A sum of squares for two coupled anharmonic coordinates

(a) A particle in two dimensions has H = −∇² + V with V = 4x⁴ + x²y²/4 + y²/2 (ħ²/2m = 1). E₀ is its lowest energy. Enclose E₀ between a sum of squares and a Gaussian.
(b) As in (a), with V = 4x⁴ + 9x²y² + y²/2.

Bounds are rounded outwards (lower ones down, upper ones up). Gaps and percentages come from the rounded numbers as printed.

(a) For any real vector field W, H = ΣAᵢ†Aᵢ + U with Aᵢ = ∂ᵢ + Wᵢ and U = V + div W − |W|². So E₀ ≥ min U.

W = (2x/3, 2y/3) has div W = 4/3 and |W|² = 4x²/9 + 4y²/9, so
  U = 4x⁴ + x²y²/4 − 4x²/9 + y²/18 + 4/3
    = 4(x² − 1/18)² + x²y²/4 + y²/18 + 107/81
and E₀ ≥ 107/81 > 1.32.

W = (8x/5, 7y/10) has div W = 23/10 and |W|² = 64x²/25 + 49y²/100, so
  U = 4x⁴ + x²y²/4 − 64x²/25 + y²/100 + 23/10
    = 4(x² − 8/25)² + x²y²/4 + y²/100 + 2363/1250
and E₀ ≥ 2363/1250 > 1.89.

Upper bound. Let ψ² be Gaussian with variances (α, β) and mean 0, so that its kinetic energy is 1/(4α) + 1/(4β). Here ⟨V⟩ = 12α² + αβ/4 + β/2. With α = 1/5 and β = 3/5, E₀ ≤ (5/4 + 5/12) + (12/25 + 3/100 + 3/10) = 743/300 < 2.48.

So 1.89 ≤ E₀ ≤ 2.48, a gap of 24% of the zero-point energy. Numerically (uncertified) E₀ ≈ 2.429. On the same scale the lower bounds 1.32 and 1.89 miss it by 46% and 22%, and the upper by 2.1%.

(b) W = (2x/3, 2y/3) has div W = 4/3 and |W|² = 4x²/9 + 4y²/9, so
  U = 4x⁴ + 9x²y² − 4x²/9 + y²/18 + 4/3
    = 4(x² − 1/18)² + 9x²y² + y²/18 + 107/81
and E₀ ≥ 107/81 > 1.32.

W = (5x/3, 2y/3) has div W = 7/3 and |W|² = 25x²/9 + 4y²/9, so
  U = 4x⁴ + 9x²y² − 25x²/9 + y²/18 + 7/3
    = 4(x² − 7/18)² + 9x²y² + x²/3 + y²/18 + 140/81
and E₀ ≥ 140/81 > 1.72.

Upper bound. Here ⟨V⟩ = 12α² + 9αβ + β/2. With α = 1/6 and β = 1/3, E₀ ≤ (3/2 + 3/4) + (1/3 + 1/2 + 1/6) = 13/4 = 3.25.

So 1.72 ≤ E₀ ≤ 3.25, a gap of 48% of the zero-point energy. Numerically (uncertified) E₀ ≈ 3.163. On the same scale the lower bounds 1.32 and 1.72 miss it by 58% and 46%, and the upper by 2.8%.